An electron and a repulsive charge in a narrow cone: local-energy bounds

In effective atomic units, H = −½∇² + 1/r acts in the 3D continuum region r < 5, cos θ > √(3/5), with ψ = 0 at r = 5 and ψ = 0 on the cone. Bound E, the lowest level with the angular factor 5cos³θ − 3cos θ, from both sides. Levels are counted within that sector.

Bounds, including intermediate ones, are rounded outwards (lower ones down, upper ones up). Gaps and shortfalls come from the printed numbers.

Since 1/r ≥ 0.2, and the lowest level without it is at least 0.9766, E ≥ 1.176.

The angular factor is an eigenfunction of the angular Laplacian with eigenvalue −12. Put r = 5x and write the radial function as r³ f(x). On 0 < x < 1,
  Hf = [−x f″ − 8f′ + 10f]/(50x).
The boundary condition is f(1) = 0. If f > 0 inside, E lies between the extremes of the local energy e = Hf/f (Barta). For e to stay finite, f needs f′(0) = (5/4)f(0) (the cusp) and f″(1) = −8f′(1).

For f = a₀ + a₁x + a₂x² + a₃x³ that means 5a₀ − 4a₁ = 0, a₀ + a₁ + a₂ + a₃ = 0 and 4a₁ + 9a₂ + 15a₃ = 0, so f = 24 + 30x − 115x² + 61x³ = (1 − x)(24 + 54x − 61x²). Then e = (237 − 61x)/(120 + 270x − 305x²), which is least near x = 0.53 and greatest at x = 1, so 1.153 ≤ E ≤ 176/85.

Degree 5 allows:
  f = (1 − x)(8 + 18x − 2x² − 42x³ + 23x⁴) = 8 + 10x − 20x² − 40x³ + 65x⁴ − 23x⁵,
  f′ = 10 − 40x − 120x² + 260x³ − 115x⁴,
  f″ = −40 − 240x + 780x² − 460x³,
  50x·Hf = 460x + 1000x² − 3260x³ + 2030x⁴ − 230x⁵,
  e = (46 + 146x − 180x² + 23x³)/(40 + 90x − 10x² − 210x³ + 115x⁴).
Expand both polynomials in x^j(1 − x)^(4 − j):
j | numerator | denominator | ratio
0 | 46 | 40 | 1.150
1 | 330 | 250 | 1.320
2 | 534 | 500 | 1.068
3 | 285 | 200 | 1.425
4 | 35 | 25 | 1.400
The denominators are positive, so f has no other zero and e is a weighted mean of the ratios. Rows 2 and 3 prove 1.068 ≤ E ≤ 1.425. Subdivision sharpens that to 1.150 ≤ E ≤ 1.402, with e least at x = 0.

Degree 9 does better:
  f = (1 − x)(40 + 90x − 24x² − 168x³ − 42x⁴ + 156x⁵ + 54x⁶ − 122x⁷ + 37x⁸) = 40 + 50x − 114x² − 144x³ + 126x⁴ + 198x⁵ − 102x⁶ − 176x⁷ + 159x⁸ − 37x⁹,
  f′ = 50 − 228x − 432x² + 504x³ + 990x⁴ − 612x⁵ − 1232x⁶ + 1272x⁷ − 333x⁸,
  f″ = −228 − 864x + 1512x² + 3960x³ − 3060x⁴ − 7392x⁵ + 8904x⁶ − 2664x⁷,
  50x·Hf = 2552x + 3180x² − 6984x³ − 10620x⁴ + 9936x⁵ + 16228x⁶ − 20840x⁷ + 6918x⁸ − 370x⁹,
  e = (1276 + 2866x − 626x² − 5936x³ − 968x⁴ + 7146x⁵ − 3274x⁶ + 185x⁷)/(1000 + 2250x − 600x² − 4200x³ − 1050x⁴ + 3900x⁵ + 1350x⁶ − 3050x⁷ + 925x⁸).
Expand both polynomials in x^j(1 − x)^(8 − j):
j | numerator | denominator | ratio
0 | 1276 | 1000 | 1.2760
1 | 13074 | 10250 | 1.2755
2 | 55164 | 43150 | 1.2784
3 | 121950 | 95450 | 1.2776
4 | 149592 | 117700 | 1.2710
5 | 103160 | 80450 | 1.2823
6 | 39520 | 31000 | 1.2748
7 | 8037 | 6300 | 1.2757
8 | 669 | 525 | 1.2743
Rows 4 and 5, rounded outwards, prove 1.2709 ≤ E ≤ 1.2823. Subdivision sharpens that to 1.2742 ≤ E ≤ 1.2768, with e least at x = 1.

The next level in the sector is Δ ≈ 1.26 higher. Polynomials fitted to flatten e about a numerical solution's energy, checked exactly, give:
degree | lower | upper | gap/Δ | seconds
5 | 1.235 | 1.319 | 0.067 | 0.008
7 | 1.2727 | 1.2800 | 0.0058 | 0.009
9 | 1.27627 | 1.27654 | 2.1e-4 | 0.01
11 | 1.2764067 | 1.2764130 | 5.0e-6 | 0.02
14 | 1.276409825 | 1.276409854 | 2.3e-8 | 0.04

At E ≈ 1.2764 the eigenfunction's series begins 1 + 1.25x − 2.85x² − 3.61x³ + 3.32x⁴ + 4.39x⁵, and f/40 begins 1 + 1.25x − 2.85x² − 3.6x³ + 3.15x⁴ + 4.95x⁵. The printed f of degree 9 has ⟨r⟩ ≈ 3.494, against 3.494 for the eigenfunction (both uncertified). Its bounds are 0.0021 Δ apart, while its mean energy is only 3.2e-8 Δ above E (from unrounded values). The comparison bound falls short of the best upper bound by 0.080 Δ (potential's minimum).

The sector's lowest level of H + g/r is concave in g, with slope ⟨1/r⟩. Local-energy bounds put it above 1.306039 at g = 0.1, above 1.246720 at g = −0.1 and below 1.276410 at g = 0. The two chords give 0.29629 ≤ ⟨1/r⟩ ≤ 0.29690.